Casimir bounds for Mn₇Fe₂ as a 9-site fragment of the face-centred cubic lattice

Sites 1, 2, 3, 4, 6, 7, 9 are Mn²⁺ (s = 5/2); sites 5, 8 are Fe³⁺ (s = 5/2). H = Σ J Sᵢ·Sⱼ over 16 bonds (model values, cm⁻¹):
J = 20 on 5–8
J = 10 on 1–5, 3–5, 3–8, 4–5, 4–8, 5–9, 6–8, 8–9
J = 4 on 2–5, 7–8
J = 3 on 1–3, 2–4, 3–6, 3–9, 4–7
Bound E₀, the lowest of its 1.0×10⁷ energies, by splitting H into solvable pieces.

Bounds are rounded outwards (lower ones down, upper ones up). Gaps, the slack and its shares come from the printed numbers.

If H is a sum of pieces, E₀ is at least the sum of their lowest eigenvalues. S(A) sums the spins on the sites A, so S(A)² = Σ s(s+1) + 2Σ Sᵢ·Sⱼ. Two such spins of sizes a and b, coupled to c (written a ⊗ b → c), have S(A)·S(B) = [c(c+1) − a(a+1) − b(b+1)]/2. Images are under (1 6)(2 7)(5 8).

Minimizing each bond, E₀ ≥ −5×3×(5/2)×(5/2 + 1) − 8×10×(5/2)×(5/2 + 1) − 2×4×(5/2)×(5/2 + 1) − 20×(5/2)×(5/2 + 1) = −1076.25. That would need S₅·S(1,2,3,4,8,9) = −6×8.75 = −52.5, below its minimum −40.

A star is a site with some of its neighbours. A linear program shares the couplings among stars:
  4 S₅·S(1,2,3,4,8,9) ≥ −4×(5/2)×(15 + 1) = −160; likewise S₈·S(3…7,9)
  6 S₅·S(1,3,4,8,9) ≥ −6×(5/2)×(25/2 + 1) = −202.5; likewise S₈·S(3,4,5,6,9)
  3 S₃·S(1,6,9) ≥ −3×(5/2)×(15/2 + 1) = −63.75
  3 S₄·S(2,7) ≥ −3×(5/2)×(5 + 1) = −45
Pairs in several pieces get their full J: 6 + 4 = 10 on 1–5, 3–5, 4–5, 5–9; 2×6 + 2×4 = 20 on 5–8 (and pairs equivalent by symmetry). So E₀ ≥ −2×160 − 2×202.5 − 63.75 − 45 = −833.75. No weights do better: ⟨Sᵢ·Sⱼ⟩ = −6.25 on 1–3, 1–5, 2–5, 3–5, 3–6, 3–8, 4–5, 4–8, 5–9, 6–8, 7–8, 8–9; −7.5 on 2–4, 4–7; −8.75 on 3–9, 5–8 obeys all such inequalities at this energy. But it makes S(3,5,8,9)² = 35 + 2×(−4×6.25 − 2×8.75) = −50, below its minimum 0.

Adding triangles and tetrahedra:
  2 S(3,5,8,9)² ≥ 0
  1.5 S(1,3,5)² ≥ 1.5×(1/2)×(3/2) = 1.125; likewise S(3,6,8)²
  1.5 S(2,4,5)² ≥ 1.5×(1/2)×(3/2) = 1.125; likewise S(4,7,8)²
  1.5 S(3,5,8)² ≥ 1.5×(1/2)×(3/2) = 1.125
  3.5 S(4,5,8)² ≥ 3.5×(1/2)×(3/2) = 2.625
  S₅·S(1,2) ≥ −(5/2)×(5 + 1) = −15; likewise S₈·S(6,7)
  3 S(5,8,9)² ≥ 3×(1/2)×(3/2) = 2.25
  6 S₁·S₅ ≥ −6×(5/2)×(5/2 + 1) = −52.5; likewise S₆·S₈
  −S₃·S₉ ≥ −(5/2)×(5/2) = −6.25
Pairs in several pieces get their full J: 6 + 3 + 1 = 10 on 1–5; 3 + 1 = 4 on 2–5; 4 + 2×3 = 10 on 3–5; 4 − 1 = 3 on 3–9; 7 + 3 = 10 on 4–5; 7 + 6 + 4 + 3 = 20 on 5–8; 6 + 4 = 10 on 5–9 (and pairs equivalent by symmetry). Subtract the squares' s(s+1) terms, 50×8.75 = 437.5. So E₀ ≥ 2×1.125 + 2×1.125 + 1.125 + 2.625 − 2×15 + 2.25 − 2×52.5 − 6.25 − 437.5 = −568.25. Bicliques such as S(3,5)·S(1,8,9) gain nothing.

S(A)², S(B)² and S(A)·S(B) commute, so mixed pieces are solvable too, bonded or not:
  4.4 S₅·S(1,3,8,9) + 0.8 S(1,3,8,9)² is least at 5/2 ⊗ 6 → 7/2: 4.4×(−17.5) + 0.8×42 = −43.4 [2 images]
  2.6 S(5,8)·S(3,4,9) + 3.9 S(5,8)² is least at 2 ⊗ 15/2 → 11/2: 2.6×(−17) + 3.9×6 = −20.8
  1.7 S(2,8)·S(4,5) + 1.7 S(4,5)² is least at 5 ⊗ 3 → 2: 1.7×(−18) + 1.7×12 = −10.2 [2 images]
  2.3 S₅·S(1,2,4) + 0.4 S(1,2,4)² is least at 5/2 ⊗ 13/2 → 4: 2.3×(−18.75) + 0.4×48.75 = −23.625 [2 images]
  −0.8 S₁·S(2,4) + 0.25 S(2,4)² is least at 5/2 ⊗ 4 → 13/2: −0.8×10 + 0.25×20 = −3 [2 images]
  −1.6 S₁·S(8,9) + 0.7 S(8,9)² is least at 5/2 ⊗ 2 → 9/2: −1.6×5 + 0.7×6 = −3.8 [2 images]
  1.4 S₃·S(1,5) + 1.65 S(1,5)² is least at 5/2 ⊗ 1 → 3/2: 1.4×(−3.5) + 1.65×2 = −1.6 [2 images]
  −0.2 S₃·S₉ ≥ −0.2×(5/2)×(5/2) = −1.25
Pairs in several pieces get their full J: 0.8 − 0.8 = 0 on 1–2, 1–4; 1.6 + 1.4 = 3 on 1–3; 4.4 + 3.3 + 2.3 = 10 on 1–5; 1.6 − 1.6 = 0 on 1–8, 1–9; 1.7 + 0.8 + 0.5 = 3 on 2–4; 2.3 + 1.7 = 4 on 2–5; 4.4 + 2.6 + 1.6 + 1.4 = 10 on 3–5, 5–9; 2×1.6 − 0.2 = 3 on 3–9; 3.4 + 2.6 + 2.3 + 1.7 = 10 on 4–5; 7.8 + 2×4.4 + 2×1.7 = 20 on 5–8 (and pairs equivalent by symmetry). Subtract the squares' s(s+1) terms, 33.8×8.75 = 295.75. So E₀ ≥ −2×43.4 − 20.8 − 2×10.2 − 2×23.625 − 2×3 − 2×3.8 − 2×1.6 − 1.25 − 295.75 = −489.05.

Any state's mean energy bounds E₀ from above. A collinear state with 5, 8 down frustrates 1–3, 2–4, 3–6, 3–9, 4–7, 5–8 and gives −8×62.5 − 2×25 + 5×18.75 + 125 = −331.25. In a coupled state Sᵢ acts as gᵢS(A) (projection theorem), with g = 1 at first. Joining A to B adds the energy K times the product S(A)·S(B), where K = Σ J gᵢgⱼ over the bonds between them:
  Align S(1,2,8) to 15/2: g = 1/3.
  Align S(3,4,9) to 15/2: g = 1/3, inner bonds 3×6.25 = 18.75.
  Align S(5,7) to 5: g = 1/2.
  S(1,2,8) with S₆, 15/2 ⊗ 5/2 → 5: product (30 − 63.75 − 8.75)/2 = −21.25, K = 10×(1/3) = 10/3, energy −425/6; g scales by (63.75 − 21.25)/30 = 17/12 and −5/12.
  S(1,2,6,8) with S(5,7), 5 ⊗ 5 → 5: product (30 − 30 − 30)/2 = −15, K = 10×(17/36)×(1/2) + 2×4×(17/36)×(1/2) + 20×(17/36)×(1/2) = 323/36, energy −1615/12; g scales by 1/2 and 1/2.
  S(1,2,5,6,7,8) with S(3,4,9), 5 ⊗ 15/2 → 5/2: product (8.75 − 30 − 63.75)/2 = −42.5, K = 2×3×(17/72)×(1/3) + 3×10×(1/4)×(1/3) + 3×(−5/24)×(1/3) + 3×(1/4)×(1/3) + 3×10×(17/72)×(1/3) = 5.375, energy −228.4375.
So E₀ ≤ 18.75 − 425/6 − 1615/12 − 228.4375 = −19925/48, with S = 5/2.

method | certified E₀ | relative gap to −439.32
16 bonds | ≥ −1076.25 | 145%
+ 159 stars | ≥ −833.75 | 90%
+ 10 triangles and tetrahedra | ≥ −568.25 | 29%
+ 14 bicliques | ≥ −568.25 | 29%
14 pieces as above | ≥ −489.05 | 11%
best mixed pieces found (0.4 s) | ≥ −472.01 | 7.4%
SDP, ⟨O†O⟩ ≥ 0 for O linear in the spins (21 moments, <0.1 s) | ≥ −544.53 | 24%
SDP, O quadratic (372 moments, 0.2 s) | ≥ −445.05 | 1.3%
collinear | ≤ −331.25 | 25%
coupled | ≤ −415.10 | 5.5%
matrix-product state (80 multiplets kept, S = 9/2, 5 s) | ≤ −439.32 | 0

Uncertified ⟨Sᵢ·Sⱼ⟩, averaged over images, in the matrix-product state (coupled state in brackets): 1.68 (−0.20) on 1–3, −6.78 (−5.31) on 1–5, −2.61 (−3.44) on 2–4, −3.68 (−3.54) on 2–5, −3.94 (−3.44) on 3–5, 6.18 (6.25) on 3–9, −3.89 (−3.44) on 4–5, −2.57 (−3.54) on 5–8, −3.95 (−3.44) on 5–9. The last split's slack, −439.32 + 489.05 = 49.73, divides among its pieces by how far their means in that state (from unrounded correlations) exceed their minima:
piece | mean | minimum | share with images
1.7 S(2,8)·S(4,5) + 1.7 S(4,5)² | −5.2 | −10.2 | 20%
1.4 S₃·S(1,5) + 1.65 S(1,5)² | 3.3 | −1.6 | 20%
4.4 S₅·S(1,3,8,9) + 0.8 S(1,3,8,9)² | −38.8 | −43.4 | 18%
2.3 S₅·S(1,2,4) + 0.4 S(1,2,4)² | −19.2 | −23.625 | 18%
2.6 S(5,8)·S(3,4,9) + 3.9 S(5,8)² | −13.1 | −20.8 | 15%
−1.6 S₁·S(8,9) + 0.7 S(8,9)² | −2.4 | −3.8 | 6%
−0.8 S₁·S(2,4) + 0.25 S(2,4)² | −2.34 | −3 | 3%
−0.2 S₃·S₉ | −1.24 | −1.25 | <0.5%